Bounds on the charge gap of 1,4-dihydro-1,4-azaborine in the Hubbard model

The molecule is C₄H₆BN, with the SMILES B1C=CNC=C1. Its six heavy atoms, numbered in that order, have one π orbital each, and the six bonds are 1–2–3–4–5–6 and 1–6. The Hamiltonian is H = −t Σ hᵢⱼ + Σ εᵢnᵢ + U Σ nᵢ↑nᵢ↓, where hᵢⱼ = Σσ (c†ᵢσ cⱼσ + h.c.) hops along a bond. Here t = 1 and U = 6, so energies are in units of t. The site energy εᵢ is 4 on boron 1, −4.5 on nitrogen 4, and 0 elsewhere.

E(N) is the lowest energy of this finite lattice model with N π electrons and any spin. We bound Δ = E(7) + E(5) − 2E(6), the model's ionization energy less its electron affinity.

Bounds are rounded outwards (lower ones down, upper ones up). Differences and percentages come from the printed numbers.

The Hückel levels are −4.924, −1.024, −1, 0.976, 1 and 4.472, so six free electrons close a shell below a gap of 1.976. Atom by atom, the frontier orbitals are (0, 0.50, 0.50, 0, −0.50, −0.50) at −1 and (0.23, 0.35, −0.57, 0.21, −0.57, 0.35) at 0.976.

energy | N = 5 | N = 6 | N = 7 | second difference
free electrons | −12.896 | −13.896 | −12.920 | 1.976
least interaction energy | 0 | 0 | 6 | 6
best determinant found (upper bounds) | −6.681 | −4.595 | −1.022 | 1.487
Lanczos vector (upper bounds) | −7.206 | −5.251 | −1.534 | 1.762

The Lanczos vectors have spins 1/2, 0 and 1/2. To prove Δ > 0, lower bounds on E(5) and E(7) must add up to more than 2×(−5.251) = −10.502. For each N we minimize ⟨H⟩ over moments for which ⟨A†B⟩ is a positive semidefinite matrix and ⟨A†(Σnᵢ − N)⟩ = 0, averaging over the symmetry (2↔6, 3↔5), and verify the dual solution in interval arithmetic. For N = 5 and 7 every multiplet has a member with total Sᶻ = ½, so that is fixed too. Rung 0 draws A and B from 1, cᵢσ, nᵢ, nᵢ↑nᵢ↓, cᵢ↑cᵢ↓ and the spins Sᵢ, and each later rung adds a family, all together with adjoints, spin-rotated images and i ↔ j.

rung | added | most moments | seconds | E(5) ≥ | E(6) ≥ | E(7) ≥ | Δ ≥ | Δ ≤
0 | – | 123 | 0.4 | −10.393 | −9.142 | −4.854 | −4.745 | 9.544
1 | nᵢ↓cᵢ↑ on the 6 atoms | 173 | 0.4 | −7.754 | −5.809 | −2.032 | 0.716 | 2.878
2 | Sᶻᵢcⱼ↑ + S⁻ᵢcⱼ↓ on the 6 bonds | 339 | 1.0 | −7.364 | −5.347 | −1.677 | 1.461 | 1.954
3 | Sᶻᵢcₖ↑ + S⁻ᵢcₖ↓ on the 6 pairs i, k two bonds apart | 611 | 3.3 | −7.297 | −5.309 | −1.615 | 1.590 | 1.878
4 | nᵢcⱼ↑ on the 6 bonds | 915 | 8.3 | −7.266 | −5.293 | −1.588 | 1.648 | 1.846
5 | c†c and cc on all 15 pairs (the D, Q and G conditions) | 1189 | 16 | −7.248 | −5.284 | −1.574 | 1.680 | 1.828
6 | S⁺ᵢcⱼ↓ on the 6 bonds | 1523 | 33 | −7.241 | −5.284 | −1.566 | 1.695 | 1.828
7 | Sᵢ×Sⱼ on the 6 bonds | 1619 | 34 | −7.236 | −5.282 | −1.562 | 1.704 | 1.824

Rung 1 is the first to prove Δ > 0. By the last, six electrons are favoured over both 5 and 7 for every chemical potential between −5.251 + 7.236 = 1.985 and −1.562 + 5.251 = 3.689. Rung 3 shows that the determinants' 1.487 is too low. The last brackets on the three energies are 0.030, 0.031 and 0.028 wide, which makes that on Δ 0.120 wide, or 6.8% of the trial states' |Δ|.

Rung 7 gives these bounds when it is told less about the sector.

rung 7 with | E(5) ≥ | E(6) ≥ | E(7) ≥ | Δ ≥ | Δ ≤
no condition on Sᶻ | −7.280 | −5.282 | −1.603 | 1.619 | 1.824
only ⟨Σnᵢ⟩ = N | −7.281 | −5.282 | −1.604 | 1.617 | 1.824

These are some of the last rung's uncertified moments, with the symmetry-averaged trial states' in brackets.

moment | N = 5 | N = 6 | N = 7
⟨n₁⟩ | 0.104 (0.096) | 0.213 (0.193) | 0.776 (0.775)
⟨n₂⟩ | 0.930 (0.932) | 0.997 (0.995) | 1.100 (1.099)
⟨n₃⟩ | 0.875 (0.875) | 0.991 (0.992) | 1.055 (1.053)
⟨n₄⟩ | 1.286 (1.288) | 1.812 (1.832) | 1.914 (1.919)
Σ⟨nᵢ↑nᵢ↓⟩ | 0.437 (0.441) | 1.113 (1.130) | 1.385 (1.387)